The transverse-field Ising model on a polyhedron of 10 triangles and 4 quadrilaterals, at Γ = 3

With Pauli matrices on 11 sites, H = C − Γ Σ Xᵢ and C = Σ J ZᵢZⱼ over 23 bonds:
J = −1 on the path 1–2–…–11, 1–8, 1–9, 2–8, 2–9, 3–5, 3–7, 4–6, 4–7, 5–9, 6–10, 8–10, 8–11, 9–11
Bound the lowest energy E₀.

Bounds are rounded outwards (lower ones down, upper ones up), and the values g(b) are rounded down before they are summed. Errors come from the printed bounds.

C is least, −23, in 2 configurations, such as all up. So −23 − 11×3 = −56 ≤ E₀ ≤ −33, the energy with every X = 1. Give each site half of its bonds' energy, of size at most ½Σ|J|. Xᵢ anticommutes with that, so E₀ ≥ −2×√(3² + 1.5²) − 7×√(3² + 2²) − 2×√(3² + 3²) ≥ −40.433.

No off-diagonal element is positive, so E₀ ≥ min Hψ/ψ over configurations, for any ψ > 0 (Barta). Take ψ = r^(C/2) with r = 0.8364. If flipping site i raises C by 2bᵢ, then Hψ/ψ = Σ g(bᵢ) with g(b) = −b/2 − 3×0.8364ᵇ, which is at least −4.028 at b = 6, −3.469 at 4, −3.256 at 3, −3.099 at 2, −3.01 at 1, −3 at 0, −3.087 at −1, −3.289 at −2, −3.628 at −3, −4.131 at −4, −5.763 at −6. The worst configuration at each value of C:
C | configurations | down spins of the worst | Hψ/ψ
−23 | 2 | {} | 2g(6) + 7g(4) + 2g(3) ≥ −38.851
−17 | 4 | {1} | 8g(4) + g(3) + g(2) + g(−3) ≥ −37.735
−15 | 16 | {3} | 2g(6) + 2g(4) + 2g(3) + 4g(2) + g(−4) ≥ −38.033
−13 | 4 | {1,2} | 5g(4) + g(3) + 3g(2) + g(−1) + g(−2) ≥ −36.274
−11 | 46 | {8} | 5g(4) + 3g(2) + 2g(1) + g(−6) ≥ −38.425
−9 | 52 | {1,3} | 4g(4) + g(3) + 3g(2) + g(0) + g(−3) + g(−4) ≥ −37.188
−7 | 102 | {3,6} | 2g(6) + 2g(3) + 2g(2) + 3g(0) + 2g(−4) ≥ −38.028
−5 | 176 | {1,3…9} | 3g(4) + 2g(2) + g(1) + 2g(0) + g(−1) + g(−2) + g(−4) ≥ −36.122
−3 | 192 | {3,8} | 2g(4) + 3g(2) + 2g(1) + 2g(0) + g(−4) + g(−6) ≥ −38.149
−1 | 332 | {1,3,6} | 2g(4) + g(3) + g(2) + 4g(0) + g(−3) + 2g(−4) ≥ −37.183
1 | 356 | {2,5,7} | g(4) + g(3) + 2g(2) + g(1) + 2g(0) + g(−2) + 3g(−4) ≥ −37.615
3 | 356 | {1,2,5,7} | g(4) + g(3) + 4g(0) + g(−1) + 2g(−2) + 2g(−4) ≥ −36.652
5 | 270 | {3,6,8} | g(4) + 2g(1) + 4g(0) + g(−2) + 2g(−4) + g(−6) ≥ −38.803
7 | 92 | {1,5,7,10} | g(2) + g(1) + 4g(0) + g(−2) + g(−3) + 3g(−4) ≥ −37.419
9 | 36 | {2,5,7,10} | 2g(1) + 3g(0) + 2g(−2) + 4g(−4) ≥ −38.122
11 | 8 | {1,3,6,8,9} | g(1) + g(0) + g(−1) + 5g(−2) + 3g(−4) ≥ −37.935
13 | 4 | {3,6,8,9} | g(0) + 2g(−1) + 4g(−2) + 4g(−4) ≥ −38.854
So Barta's bound is E₀ ≥ −38.854.

The eigenvector certifies −36.10294 ≤ E₀ ≤ −36.10293. It has mean X ≈ 0.83, and weight ≈ 0.11 on the 2 minima of C. Optimized Barta and Rayleigh bounds, with sizes counted after symmetry, and errors from that upper end relative to the 3.10293 that it gains below −33:
  log ψ ∝ C (1 parameter): −38.844 (88%) and −35.885 (7.0%)
  a weight per bond (9 parameters): −38.232 (69%) and −35.890 (6.9%)
  + ZᵢZⱼ at distance 2 (21 parameters, 0.1 s): −37.173 (34%) and −36.074 (0.93%)
  + all ZᵢZⱼ (24 parameters): −36.805 (23%) and −36.081 (0.71%)
  + any function of each bᵢ (37 parameters, 0.2 s): −36.351 (8.0%) and −36.0986 (0.14%)
Minimizing ⟨H⟩ subject only to ⟨O†O⟩ ≥ 0 needs no enumeration. It gives −36.553 (15%; 78 moments) with O spanned by 1 and single Paulis, −36.553 (15%; 193 moments) with bond ZZ too and −36.145 (1.4%; 1370 moments, 2 s) with all bond strings.

The two simple lower bounds at other fields, each retuned:
Γ | anticommutation ≥ | r | Barta ≥ | E₀ ≤
0.25 | −23.18 | 0.53 | −23.23 | −23.08
1 | −25.59 | 0.676 | −25.28 | −24.37
10 | −112.50 | 0.9495 | −111.68 | −110.62